N-representability conditions beyond T1 and T2: 6 electrons in 6 orbitals of MnO(NH)₂⁺ with its Mn–O bond stretched to 2.25 Å

MnO(NH)₂⁺, trigonal planar at the metal, with its Mn–O bond stretched from 1.59 to 2.25 Å. It lies in the yz plane. We keep 6 electrons in 6 delocalized RHF/def2-SVP orbitals, named by their main parts, and freeze the other 42. Filled in the mean field: 1 = dxy(Mn), 2 = p(N5), 3 = py(O). Empty: 4 = [px(O) − px(N3)] + [px(O) − px(N5)], 5 = [px(O) − px(N3)] − [px(O) − px(N5)], 6 = dyz(Mn).

H = Σ h_pq E_pq + ½ Σ (pq|rs)(E_pq E_rs − δ_qr E_ps), where E_pq = a_p†a_q + b_p†b_q, and a and b annihilate up and down electrons. Our bounds are for this finite model, defined by these rounded integrals, with h_pq = h_qp, (pq|rs) = (qp|rs) = (rs|pq) and all others zero. All energies are in millihartree.
h11 = −2667, h22 = −2362, h33 = −2211, h44 = −2169, h55 = −1999, h66 = −2538, h14 = 107, h15 = 171, h23 = 3, h26 = −81, h36 = −25, h45 = 306
(11|11) = 724, (11|22) = 330, (11|33) = 220, (11|44) = 315, (11|55) = 382, (11|66) = 688, (22|22) = 602, (22|33) = 179, (22|44) = 325, (22|55) = 388, (22|66) = 343, (33|33) = 764, (33|44) = 322, (33|55) = 166, (33|66) = 235, (44|44) = 356, (44|55) = 359, (44|66) = 322, (55|55) = 444, (55|66) = 380, (66|66) = 762
(12|12) = 4, (14|14) = 22, (15|15) = 80, (16|16) = 26, (23|23) = 10, (24|24) = 11, (25|25) = 14, (26|26) = 24, (34|34) = 11, (36|36) = 7, (45|45) = 166, (46|46) = 5, (56|56) = 9
(11|15) = −159, (11|23) = −6, (11|26) = 55, (11|36) = 27, (22|14) = −55, (22|15) = 20, (22|23) = −44, (22|26) = −48, (22|36) = 16, (22|45) = −157, (33|14) = −1, (33|15) = −23, (33|23) = 53, (33|26) = 9, (33|36) = −52, (33|45) = −2, (44|15) = 13, (44|23) = −2, (44|26) = −6, (44|36) = −3, (55|15) = 16, (55|23) = −22, (55|26) = −10, (55|36) = 16, (66|15) = −146, (66|23) = −5, (66|26) = 61, (66|36) = 29
(12|16) = 4, (12|24) = −5, (12|25) = 5, (12|35) = −1, (12|56) = −2, (13|16) = 1, (13|25) = −1, (14|23) = 6, (14|26) = 8, (14|36) = −1, (14|45) = 56, (15|23) = −6, (15|26) = −28, (15|36) = −5, (16|24) = 1, (16|25) = −2, (16|56) = −9, (23|26) = 7, (23|36) = −6, (23|45) = 17, (24|25) = −12, (24|35) = 1, (24|46) = −2, (24|56) = 2, (25|34) = 1, (25|35) = −2, (25|46) = 3, (25|56) = −2, (26|36) = 2, (26|45) = 25, (34|46) = −1, (35|56) = 1, (36|45) = −2

We want a narrow window on the energy E of the lowest singlet. What should we reach for if even the three-index conditions T1 and T2 aren't enough? The variational 2-RDM (two-electron reduced density matrix) lower bound, or bootstrap, is a semidefinite program. Its unknowns are the one- and two-body moments (expectation values), and it minimizes ⟨H⟩ under conditions that the true state meets. The moments that it finds, the minimizer, need not be those of any state. They can be taken real, and averaged over spin rotations and the changes of orbitals' signs that leave H unchanged. We start with the sum rules ⟨N⟩ = 6, ⟨E_pq N⟩ = 6⟨E_pq⟩ and ⟨S²⟩ = 0, and with ⟨O†O⟩ ≥ 0 for every O that removes two electrons (the P condition), adds two (Q) or moves one (G). Once we have added the three-index conditions, we set a target for the gap. At each step we try several further conditions, and keep the cheapest that meets the target, or else the cheapest that gains at least half as much as the best.

For orbital 1, say, α1 = a1†a1, β1 = b1†b1, α1′ = 1 − α1, n1 = E11, m1 = 2 − n1, q1 = n1 − 1, S1 is its spin, and z1, s1 and d1 project on zero, single and double occupation. A configuration lists the number of electrons in each orbital. The upper bound comes from a trial state, here the lowest singlet eigenvector, at −9549.656. Its main configurations, with their weights rounded down, are 211200 69.0%, 211110 14.6%, 222000 5.0%, 220200 1.7%, 211020 1.1%, 111120 1.0%. Numbers are computed in floating point unless they are called proved. Proved bounds are rounded outwards. Unproved energies and gains can be off by 1 in their last digit, as we round them so that they add up. Working uses the printed numbers, an expectation value given without working uses the unrounded moments, and a 0 may be a small number rounded.

P, Q and G give −9589.812, which leaves a gap of 40.156. We show a few of the moments, rounded, in units of 10⁻³. We mostly pick ones that differ a lot from the trial state's, or that a test below depends on.
moment | meaning | trial state | minimizer
d5 | orbital 5 doubly occupied | 40 | 78
m4 | holes in orbital 4 | 338 | 685
q2 | excess electrons in p(N5) | 46 | 172
q3 | excess electrons in py(O) | 52 | 200
z4 | orbital 4 empty | 80 | 271
S2·S3 | spin correlation of p(N5) and py(O) | −643 | −452
E51 | an electron from dxy(Mn) to orbital 5 | 150 | 259
Against the trial state, the minimizer changes the terms of H that move no electrons by +26.81. Among the others, it saves most on moving an electron from dxy(Mn) to orbital 5 (−53.45).

Erdahl's T1 condition is ⟨O†O + OO†⟩ ≥ 0 for any sum O of products of three annihilators. The three-body terms cancel. T2 is like T1, but for products of a creator followed by two annihilators. The negative eigenvalues of the whole T1 matrix, over spin orbitals, add up to −1657 in those units, with most weight on products of the orbitals 145 (15%), 236 (9%), 156 (7%) and 345 (6%). Those of T2 add up to −5972, led by 4†45 (3%), 2†15 (3%), 3†15 (3%) and 5†45 (3%).

To find the numbered tests, we scan thousands of simple inequalities at the minimizer, and pick a few that it breaks, favouring short ones with a large estimated gain.

(1) This tests the amplitude for moving an electron from dxy(Mn) to orbital 5 with the T2 operators u = b4†a4a5, v = b5†a1a5 and w = b5†a4a5, writing (u,v) for ⟨u†v + vu†⟩.
(u,u) = ⟨α4β4′α5 + α4′β4α5′⟩ = ⟨½ m4 − z4 + ⅔ S4·S5⟩ = ½(685) − 271 + ⅔(−39) = 45.5
(v,v) = ⟨α1α5β5′ + α1′α5′β5⟩ = ⟨½ n5 − d5 + ⅔ S1·S5⟩ = ½(354) − 78 + ⅔(−79) ≈ 46
(w,w) = ⟨α4α5β5′ + α4′α5′β5⟩ = ⟨½ n5 − d5 + ⅔ S4·S5⟩ = ½(354) − 78 + ⅔(−39) = 73
(u,v) = ⟨−a4†b5†b4a1⟩ = ⟨⅙ E51m4 − ⅓ E54E41⟩ = ⅙(220) − ⅓(−27) ≈ 46
(u,w) = ⟨b5†b4α4′ − b5†b4α5⟩ = ⟨−½ E54n5 + ½ E54m4⟩ = −½(70) + ½(−15) = −42.5
(v,w) = ⟨a4†a1α5 − a4†a1β5⟩ = ⟨−⅙ E41n5 − ⅓ E51E45⟩ = −⅙(36) − ⅓(−108) = 30
For O = 3u − 3v + 2w, (O,O) = 9(45.5) + 9(46) + 4(73) − 18(46) + 12(−42.5) − 12(30) = −582.5, which is impossible. The trial state gives 440.

(2) An odd number of electrons in p(N5), py(O) and dyz(Mn) leaves a net spin. With Y = q2 + q3 + n6 − 1 and T = S2 + S3 + S6, Y + 2Tz is odd, so its square is at least 1, and averaging over rotations gives 3Y² + 4T² ≥ 3.
⟨Y²⟩ = ⟨3 − 2 q2 − 2 q3 − n6 − s2 − s3 + 2 d6 + 2 q2q3 + 2 q2n6 + 2 q3n6⟩ = 3000 − 2(172) − 2(200) − 206 − 796 − 761 + 2(13) + 2(63) + 2(−67) + 2(56) = 623
⟨T²⟩ = ⟨¾ s2 + ¾ s3 + ¾ s6 + 2 S2·S3 + 2 S2·S6 + 2 S3·S6⟩ = ¾(796) + ¾(761) + ¾(179) + 2(−452) + 2(−93) + 2(−72) = 68
⟨3Y² + 4T² − 3⟩ = 3(623) + 4(68) − 3000 = −859, which is impossible. The trial state gives 132.

T2′ extends T2 by letting each of its two squares add its own single annihilators, on any of the same orbitals, to O.
Adding all of T1, which costs 2695, leaves 24.689. Adding all of T2′ as well, which costs 30201, leaves 8.797.

Step 1. Together they give −9558.453, which leaves a gap of 8.797. We set a target of 0.5. The unit is now 10⁻⁴.
moment | meaning | trial state | minimizer
m4 | holes in orbital 4 | 3383 | 6154
q2 | excess electrons in p(N5) | 461 | 1468
m1n6 | holes in dxy(Mn) times electrons in dyz(Mn) | 484 | 1401
S2·S3 | spin correlation of p(N5) and py(O) | −6427 | −4877
E51 | an electron from dxy(Mn) to orbital 5 | 1499 | 2102
Against the trial state, the minimizer changes the terms of H that move no electrons by +17.48. Among the others, it saves most on moving an electron from dxy(Mn) to orbital 5 (−28.80), then an electron from p(N5) to dyz(Mn) (−10.35).

(3) An odd number of electrons in dxy(Mn) and orbital 5 leaves a net spin. With Y = m1 − 2 q2 − n5 − 2 n6 + 1 and T = S1 + S5, Y + 2Tz is odd, so 3Y² + 4T² ≥ 3.
⟨Y²⟩ = ⟨5 + 3 m1 − 4 q2 − n5 + 2 z1 − 4 s2 + 2 d5 + 8 d6 − 4 m1q2 − 2 m1n5 − 4 m1n6 + 4 q2n5 + 8 q2n6 + 4 n5n6⟩ = 7440
⟨T²⟩ = ⟨¾ s1 + ¾ s5 + 2 S1·S5⟩ = 1747
⟨3Y² + 4T² − 3⟩ = 3(7440) + 4(1747) − 30000 = −692, which is impossible. The trial state gives 1433.

We can ask that a few orbitals have a positive reduced density matrix, with only the electron numbers and spins that the other orbitals can complete. Its higher moments are new unknowns, shared with any other condition on those orbitals. Three-positivity is ⟨O†O⟩ ≥ 0 for every O with terms of degree one and three, with the three-body moments as new unknowns.
A condition's cost is its number of Lagrange multipliers: one for an equation or inequality, and r(r + 1)/2 for each spin block with r rows, which makes 2034 for P, Q and G. Its least eigenvalue is that of its matrix at the current minimizer, in the moments' units, with a row for each distinct product of operators. Its gain is the rise in the bound when we add it and solve again. A density matrix has a row for each allowed state. Higher moments are chosen to make the least eigenvalue as large as possible, even where kept conditions share them.
To search for good orbitals for a type and size of condition, we find its least eigenvalue on up to 20 sets, and try those where it is lowest. Other candidates may just take the orbitals of a numbered test.
condition | cost | least eigenvalue | gain
density matrix of {3,4,5} | 105 | −4.5 | 0.353
density matrix of {1,2,4,5} | 860 | −2.6 | 1.728
density matrix of {1,2,5,6} | 860 | −1.9 | 2.232
density matrix of {1,3,4,5} | 860 | −2.8 | 1.680
density matrix of {3,4,5,6} | 860 | −2.1 | 0.529
density matrices of all triples | 2100 | −4.5 | 1.815
three-positivity on {1,4,5,6} | 5732 | −23 | 1.873
three-positivity on {1,2,4,5,6} | 21330 | −37 | 3.922
three-positivity on {1,3,4,5,6} | 21330 | −33 | 2.582
We keep the density matrix of {1,2,5,6}, and the gap falls to 6.565.

Step 2.
moment | meaning | trial state | minimizer
m4 | holes in orbital 4 | 3383 | 5688
q3 | excess electrons in py(O) | 520 | 1623
S2·S3 | spin correlation of p(N5) and py(O) | −6427 | −5148
E51 | an electron from dxy(Mn) to orbital 5 | 1499 | 1931
E62 | an electron from p(N5) to dyz(Mn) | 1131 | 1955

The Brillouin conditions are ⟨[H, E_pq]⟩ = 0, which holds in any eigenstate.
condition | cost | least eigenvalue | gain
Brillouin conditions | 15 | – | 0.201
density matrix of {3,4,5} | 105 | −1.6 | 0.091
density matrix of {1,2,4,5} | 860 | −1.7 | 1.744
density matrix of {1,3,4,5} | 860 | −1.6 | 1.104
density matrix of {2,3,4,5} | 860 | −1.3 | 0.343
three-positivity on {1,4,5,6} | 5732 | −12 | 0.789
three-positivity on {1,2,4,5,6} | 21330 | −24 | 2.099
three-positivity on {1,3,4,5,6} | 21330 | −21 | 1.391
We keep the density matrix of {1,2,4,5}, and the gap falls to 4.821.

Step 3.
moment | meaning | trial state | minimizer
m4 | holes in orbital 4 | 3383 | 5746
q3 | excess electrons in py(O) | 520 | 1729
S2·S3 | spin correlation of p(N5) and py(O) | −6427 | −5131
E51 | an electron from dxy(Mn) to orbital 5 | 1499 | 1873
E62 | an electron from p(N5) to dyz(Mn) | 1131 | 1912

condition | cost | least eigenvalue | gain
density matrix of {2,3,6} | 105 | −1.1 | 0.049
density matrix of {1,2,3,6} | 860 | −0.67 | 0.536
density matrix of {2,3,4,5} | 860 | −0.82 | 0.584
density matrix of {2,3,4,6} | 860 | −0.56 | 0.315
three-positivity on {1,4,5,6} | 5732 | −1.6 | 0.125
three-positivity on {1,2,3,5,6} | 21330 | −11 | 0.742
three-positivity on {1,2,4,5,6} | 21330 | −6.6 | 0.830
three-positivity on {2,3,4,5,6} | 21330 | −11 | 0.914
The last addition has raised the gain of the density matrix of {2,3,4,5} from 0.343 to 0.584. We keep the density matrix of {2,3,4,5}, and the gap falls to 4.237.

Step 4.
moment | meaning | trial state | minimizer
m4 | holes in orbital 4 | 3383 | 5969
q3 | excess electrons in py(O) | 520 | 1904
S2·S3 | spin correlation of p(N5) and py(O) | −6427 | −5052
E51 | an electron from dxy(Mn) to orbital 5 | 1499 | 1860
E62 | an electron from p(N5) to dyz(Mn) | 1131 | 1945
Against the trial state, the minimizer changes the terms of H that move no electrons by +5.93. Among the others, it saves most on moving an electron from dxy(Mn) to orbital 5 (−12.94), then an electron from p(N5) to dyz(Mn) (−7.67), then two electrons from dxy(Mn) and p(N5) to orbital 5 and dyz(Mn) (−4.18).

condition | cost | least eigenvalue | gain
density matrix of {2,3,6} | 105 | −0.51 | 0.052
density matrix of {1,2,3,6} | 860 | −0.53 | 0.668
density matrix of {2,3,4,6} | 860 | −0.47 | 0.638
density matrix of {2,3,5,6} | 860 | −0.42 | 0.383
three-positivity on {1,2,3,6} | 5732 | −3.0 | 0.031
three-positivity on {1,2,3,5,6} | 21330 | −13 | 0.982
three-positivity on {2,3,4,5,6} | 21330 | −8.2 | 0.706
The last addition has raised the gain of the density matrix of {1,2,3,6} from 0.536 to 0.668. We keep the density matrix of {1,2,3,6}, and the gap falls to 3.569.

We stop here, at our limit of four steps.

These four additions cost 3440, and fall short of the target. Leaving out each addition in turn would lose 2.243, 1.906, 0.716 and 0.668. With our additions but without T2′, the gap would be 6.977.

For the conditions that we kept, the Lagrange multipliers write H as a constant plus terms with nonnegative expectation values (a sum-of-squares certificate, too long to print). Rounding them and the trial state, checking in exact arithmetic and rounding the result outwards proves −9553.225 ≤ E ≤ −9549.655.
Evaluating the certificate in the trial state shows where the remaining gap is, rounded so as to add up: 0.101 in P, 0.010 in Q, 0.280 in G, 0.260 in all of T1, 1.988 in all of T2′, 0.292 in the density matrix of {1,2,5,6}, 0.302 in the density matrix of {1,2,4,5}, 0.112 in the density matrix of {2,3,4,5} and 0.224 in the density matrix of {1,2,3,6}.